Completing the square for a sum of exponentials

(a) A particle in three dimensions has H = −∇² + V with V = −12e^(−2r) − 10e^(−3r) (ħ²/2m = 1). E₀ is its lowest energy. Bound E₀ from below by factorizing H, and from above by a trial state.
(b) As in (a), with V = −60e^(−2r) − 10e^(−3r).

Bounds are rounded outwards (lower ones down, upper ones up). Gaps, and the percentages by which bounds miss, come from the rounded numbers as printed.

(a) The ground state has no node, so work among s states. On u = rψ, with u(0) = 0, H acts as −u″ + Vu. Put z = 1 − e^(−r) ∈ (0, 1), so that z′ = 1 − z and V = −22 + 54z − 42z² + 10z³.

For real W(r), integrating ‖u′ + Wu‖² by parts gives H = A†A + U, with A = d/dr + W and U = V + W′ − W² (it is enough to treat u that vanish near r = 0). As A†A ≥ 0, E₀ ≥ inf U, and a number lies under U if the difference can be written with no negative term.

With W = a/z + b, U = −(a² + a)/z² + (a − 2ab)/z − b² − 22 + 54z − 42z² + 10z³, and inf U is largest near a = −1.00 and b = 2.51. For W = 5/2 − 1/z,
  W′ = 1/z² − 1/z and W² = 1/z² − 5/z + 25/4
  U = 4/z − 113/4 + 54z − 42z² + 10z³
  z(U + 11/4) = 4 − 51z/2 + 54z² − 42z³ + 10z⁴ = (z − 2/5)²[(1 − z)(24 − 10z) + 71/80] + (5/16)(z − 6/25)² ≥ 0
so E₀ ≥ −11/4 = −2.75.

With W = a/z + bz + kz², U = −(a² + a)/z² + a/z − 2ab + b − 22 + (−2ak − b + 2k + 54)z − (b² + 2k + 42)z² + (10 − 2bk)z³ − k²z⁴, and inf U is largest near a = −0.869, b = 6.74 and k = −5.11. For W = −7/(8z) + 27z/4 − 5z²,
  W′ = 7/(8z²) − 7/(8z) + 27/4 − 67z/4 + 10z² and W² = 49/(64z²) − 189/16 + 35z/4 + 729z²/16 − 135z³/2 + 25z⁴
  U = 7/(64z²) − 7/(8z) − 55/16 + 57z/2 − 1241z²/16 + 155z³/2 − 25z⁴
  z²(U + 4523/2304) = 7/64 − 7z/8 − 3397z²/2304 + 57z³/2 − 1241z⁴/16 + 155z⁵/2 − 25z⁶ = (z − 2/3)²[(z − 1/6)²[z(215/6 − 25z) + 409/432] + (223/54)(z − 11/48)²] + (121/4608)(z − 2/9)² ≥ 0
so E₀ ≥ −4523/2304 > −1.964.

Upper bound. The mean energy of any trial state is at least E₀. The state u = z e^(−ar) has ⟨zⁿ⁺¹⟩/⟨zⁿ⟩ = (n + 3)/(2a + n + 3), and kinetic energy a(a + 1). So ⟨H⟩ = a(a + 1) − 22 + 162/(2a + 3) − 252/((a + 2)(2a + 3)) + 300/((a + 2)(2a + 3)(2a + 5)), which has a minimum near a = 1.20, and a = 4/3 gives E₀ ≤ 28/9 − 22 + 486/17 − 1134/85 + 810/391 < −1.570.

A more flexible state does better. Take u = (1 + 2z)φ with φ = z e^(−7r/4), so that u′/φ = 1/z + 5/4 − 15z/2. Averaging over the normalized φ², ⟨zⁿ⁺¹⟩/⟨zⁿ⟩ = 2(n + 3)/(2n + 13), so ⟨1/z²⟩ = 99/8, ⟨1/z⟩ = 11/4, ⟨z⟩ = 6/13, ⟨z²⟩ = 16/65, ⟨z³⟩ = 32/221, ⟨z⁴⟩ = 384/4199 and ⟨z⁵⟩ = 256/4199. Then
  norm = ⟨1 + 4z + 4z²⟩ = 1 + 24/13 + 64/65 = 249/65
  kinetic = ⟨1/z² + 5/(2z) − 215/16 − 75z/4 + 225z²/4⟩ = 99/8 + 55/8 − 215/16 − 225/26 + 180/13 = 2289/208
  potential = ⟨−22 − 34z + 86z² + 58z³ − 128z⁴ + 40z⁵⟩ = −22 − 204/13 + 1376/65 + 1856/221 − 49152/4199 + 10240/4199 = −19218/1105
and E₀ ≤ (2289/208 − 19218/1105)/(249/65) < −1.667.

So −1.964 ≤ E₀ ≤ −1.667, a gap of 18% of the binding energy. Numerically (uncertified) E₀ ≈ −1.6737. On the same scale the lower bounds −2.750 and −1.964 miss it by 64% and 17%, and the upper bounds −1.570 and −1.667 by 6.2% and 0.40%. In the numerical state, and for the last W, ⟨A†A⟩ makes up 9% of E₀ + 4523/2304 and ⟨U + 4523/2304⟩ the other 91%.

(b) Put z = 1 − e^(−r) ∈ (0, 1), so that z′ = 1 − z and V = −70 + 150z − 90z² + 10z³.

With W = a/z, U = −(a² + a)/z² + a/z − 70 + 150z − 90z² + 10z³, and inf U is largest near a = −0.425. For W = −1/(2z),
  W′ = 1/(2z²) − 1/(2z) and W² = 1/(4z²)
  U = 1/(4z²) − 1/(2z) − 70 + 150z − 90z² + 10z³
  z²(U + 259/6) = 1/4 − z/2 − 161z²/6 + 150z³ − 90z⁴ + 10z⁵ = (z − 1/6)²[z(1 − z)(230/3 − 10z) + 265z/6 + 247/48] + (4625/432)(z − 1/10)² ≥ 0
so E₀ ≥ −259/6 > −43.167.

With W = a/z + b, U = −(a² + a)/z² + (a − 2ab)/z − b² − 70 + 150z − 90z² + 10z³, and inf U is largest near a = −1.00 and b = 3.93. For W = 7/2 − 1/z,
  W′ = 1/z² − 1/z and W² = 1/z² − 7/z + 49/4
  U = 6/z − 329/4 + 150z − 90z² + 10z³
  z(U + 217/8) = 6 − 441z/8 + 150z² − 90z³ + 10z⁴ = (z − 1/4)²[(1 − z)(75 − 10z) + 139/8] + (29/2)(z − 1/8)² ≥ 0
so E₀ ≥ −217/8 = −27.125.

Upper bound. The state u = z e^(−ar) has ⟨zⁿ⁺¹⟩/⟨zⁿ⟩ = (n + 3)/(2a + n + 3), and kinetic energy a(a + 1). So ⟨H⟩ = a(a + 1) − 70 + 450/(2a + 3) − 540/((a + 2)(2a + 3)) + 300/((a + 2)(2a + 3)(2a + 5)), which has a minimum near a = 2.86, and a = 3 gives E₀ ≤ 12 − 70 + 50 − 12 + 20/33 = −640/33 < −19.393.

A more flexible state does better. Take u = (1 + 6z)φ with φ = z e^(−9r/2), so that u′/φ = 1/z + 13/2 − 39z. Averaging over the normalized φ², ⟨zⁿ⁺¹⟩/⟨zⁿ⟩ = (n + 3)/(n + 12), so ⟨1/z²⟩ = 55, ⟨1/z⟩ = 11/2, ⟨z⟩ = 1/4, ⟨z²⟩ = 1/13, ⟨z³⟩ = 5/182, ⟨z⁴⟩ = 1/91 and ⟨z⁵⟩ = 1/208. Then
  norm = ⟨1 + 12z + 36z²⟩ = 1 + 3 + 36/13 = 88/13
  kinetic = ⟨1/z² + 13/z − 143/4 − 507z + 1521z²⟩ = 55 + 143/2 − 143/4 − 507/4 + 117 = 81
  potential = ⟨−70 − 690z − 810z² + 4330z³ − 3120z⁴ + 360z⁵⟩ = −70 − 345/2 − 810/13 + 10825/91 − 240/7 + 45/26 = −19875/91
and E₀ ≤ (81 − 19875/91)/(88/13) = −1563/77 < −20.298.

So −27.125 ≤ E₀ ≤ −20.298, a gap of 34% of the binding energy. Numerically (uncertified) E₀ ≈ −20.3520. On the same scale the lower bounds −43.167 and −27.125 miss it by 112% and 33%, and the upper bounds −19.393 and −20.298 by 4.7% and 0.27%. In the numerical state, and for the last W, ⟨A†A⟩ makes up 12% of E₀ + 217/8 and ⟨U + 217/8⟩ the other 88%.